Temple and Schur bounds for Mn₅ as a 5-site fragment of the triangular lattice

Sites 1, 2, 3, 5 are Mn³⁺ (s = 2); site 4 is Mn⁴⁺ (s = 3/2). H = Σ J Sᵢ·Sⱼ over 5 bonds (model values, cm⁻¹):
J = 40 on 1–4, 3–4, 4–5
J = −8 on 1–3
J = −4 on 2–5
Bound E(S), the lowest energy of total spin S, and find the ground state's spin.

Bounds are rounded outwards (lower ones down, upper ones up), and the squared elements w and the terms of Schur's sum are rounded up. Errors and differences come from the printed numbers.

With S(…) summing spins, H is H₀ = −8 S₁·S₃ + 40 S(1,3,5)·S₄ plus V = −4 S₂·S₅. If S(1,3), S(1,3,5) and S(1,3,4,5) have spins a, b and c, H₀ has Kambe's levels ε = −4 a(a+1) − 20 b(b+1) + 20 c(c+1) − 27. Also −4 S₂·S₅ ≥ −4×2×2 = −16.

By Weyl, a sector's nth level is at least its nth ε − 16; ρ is this bound for n = 2. Its first Kambe state has ⟨H⟩ = η ≥ E, where each bond of V adds J × projection factors × the dot product of the groups it joins. V's squared elements w to other states follow from 6j symbols, and only nonzero ones are listed. Temple gives E ≥ η − Σw/(ρ − η) if η < ρ. The Schur complement gives E ≥ L if L < ρ and Σ w/(ε − 16 − L) ≤ η − L.

S = 13/2, 20 multiplets: (a, b, c) = (4, 6, 9/2) at ε = −452, (4, 6, 11/2) at −232, (4, 5, 9/2) at −212, (3, 5, 9/2) at −180, …
  η = −452 − 4×(14/33)×9 = −5140/11, between −467.27273 and −467.27272, and ρ = −248.
  To (4, 6, 11/2) at −232: w = 4²×175/363 < 7.714
  To (4, 5, 9/2) at −212: w = 4²×312/1331 < 3.751
  To (4, 5, 11/2) at 8: w = 4²×10/3993 < 0.04008
  Temple: E ≥ −467.27273 − 11.50508/219.27272 ≥ −467.3252.
  Schur: L = −467.3237 works, as 7.714/219.3237 + 3.751/239.3237 + 0.04008/459.3237 ≤ 0.03518 + 0.01568 + 0.00009 = 0.05095 ≤ 0.05097.

S = 11/2, 34 multiplets: (a, b, c) = (4, 6, 9/2) at ε = −452, (4, 5, 7/2) at −392, (3, 5, 7/2) at −360, (4, 6, 11/2) at −232, …
  η = −452 − 4×(14/33)×(5/2) = −15056/33, between −456.2424243 and −456.2424242, and ρ = −408.
  To (4, 5, 7/2) at −392: w = 4²×5408/1485 < 58.2681
  To (4, 6, 11/2) at −232: w = 4²×147/242 < 9.71901
  To (4, 5, 9/2) at −212: w = 4²×650/35937 < 0.289396
  To (4, 5, 11/2) at 8: w = 4²×21/6655 < 0.0504884
  Temple: E ≥ −456.2424243 − 68.3269944/48.2424242 ≥ −457.6588.
  Schur: L = −457.4681 works, as 58.2681/49.4681 + 9.71901/209.4681 + 0.289396/229.4681 + 0.0504884/449.4681 ≤ 1.1778925 + 0.0463986 + 0.0012612 + 0.0001124 = 1.2256647 ≤ 1.2256757.

S = 9/2, 48 multiplets: (a, b, c) = (4, 6, 9/2) at ε = −452, (4, 5, 7/2) at −392, (3, 5, 7/2) at −360, (4, 4, 5/2) at −332, …
  η = −452 − 4×(14/33)×(−3) = −4916/11, between −446.909091 and −446.90909, and ρ = −408.
  To (4, 5, 7/2) at −392: w = 4²×728/165 < 70.594
  To (4, 6, 11/2) at −232: w = 4²×182/363 < 8.0221
  To (4, 5, 9/2) at −212: w = 4²×104/3993 < 0.41673
  To (4, 5, 11/2) at 8: w = 4²×52/19965 < 0.041673
  Temple: E ≥ −446.909091 − 79.074503/38.90909 ≥ −448.9414.
  Schur: L = −448.6862 works, as 70.594/40.6862 + 8.0221/200.6862 + 0.41673/220.6862 + 0.041673/440.6862 ≤ 1.735085 + 0.039974 + 0.001889 + 0.000095 = 1.777043 ≤ 1.777109.

S = 7/2, 58 multiplets: (a, b, c) = (4, 6, 9/2) at ε = −452, (4, 5, 7/2) at −392, (3, 5, 7/2) at −360, (4, 4, 5/2) at −332, …
  η = −452 − 4×(14/33)×(−15/2) = −4832/11, between −439.272728 and −439.272727, and ρ = −408.
  To (4, 5, 7/2) at −392: w = 4²×52/15 < 55.467
  To (4, 6, 11/2) at −232: w = 4²×98/363 < 4.3196
  To (4, 5, 9/2) at −212: w = 4²×650/3993 < 2.6046
  To (4, 5, 11/2) at 8: w = 4²×28/19965 < 0.02244
  Temple: E ≥ −439.272728 − 62.41364/31.272727 ≥ −441.2686.
  Schur: L = −440.9888 works, as 55.467/32.9888 + 4.3196/192.9888 + 2.6046/212.9888 + 0.02244/432.9888 ≤ 1.681389 + 0.022383 + 0.012229 + 0.000052 = 1.716053 ≤ 1.716072.

Diagonalization certifies −467.320226 ≤ E(13/2) ≤ −467.320225. Errors from that upper end, relative to η − E ≈ −467.27272 + 467.320225 = 0.047505, with Schur and Ritz keeping the lowest Kambe states exactly:
  Weyl: ≥ −468 (1431%)
  Temple: ≥ −467.3252 (10%)
  1 state: ≥ −467.3237 (7.3%), ≤ −467.27272 (100%)
  2 states: ≥ −467.32057 (0.73%), ≤ −467.3061 (30%)
  3 states: ≥ −467.320230 (0.011%), ≤ −467.32011 (0.24%)
  5 states: ≥ −467.320229 (<0.01%), ≤ −467.32011 (0.24%)
  9 states: ≥ −467.320226 (<0.01%), ≤ −467.320225 (<0.01%)
Second-order perturbation theory, −467.27272 − 7.714/220 − 3.751/240 − 0.04008/460 ≈ −467.3235, is too low by 6.9% of η − E.

For other spins Weyl gives E(5/2) ≥ −468 from (4, 6, 9/2), E(3/2) ≥ −408 from (4, 5, 7/2), E(1/2) ≥ −348 from (4, 4, 5/2), and no less for the rest. Schur improves that to E(5/2) ≥ −434.4208. So S = 13/2 is lowest, by between −457.4681 + 467.320225 = 9.852125 and −456.2424242 + 467.320226 = 11.0778018 cm⁻¹.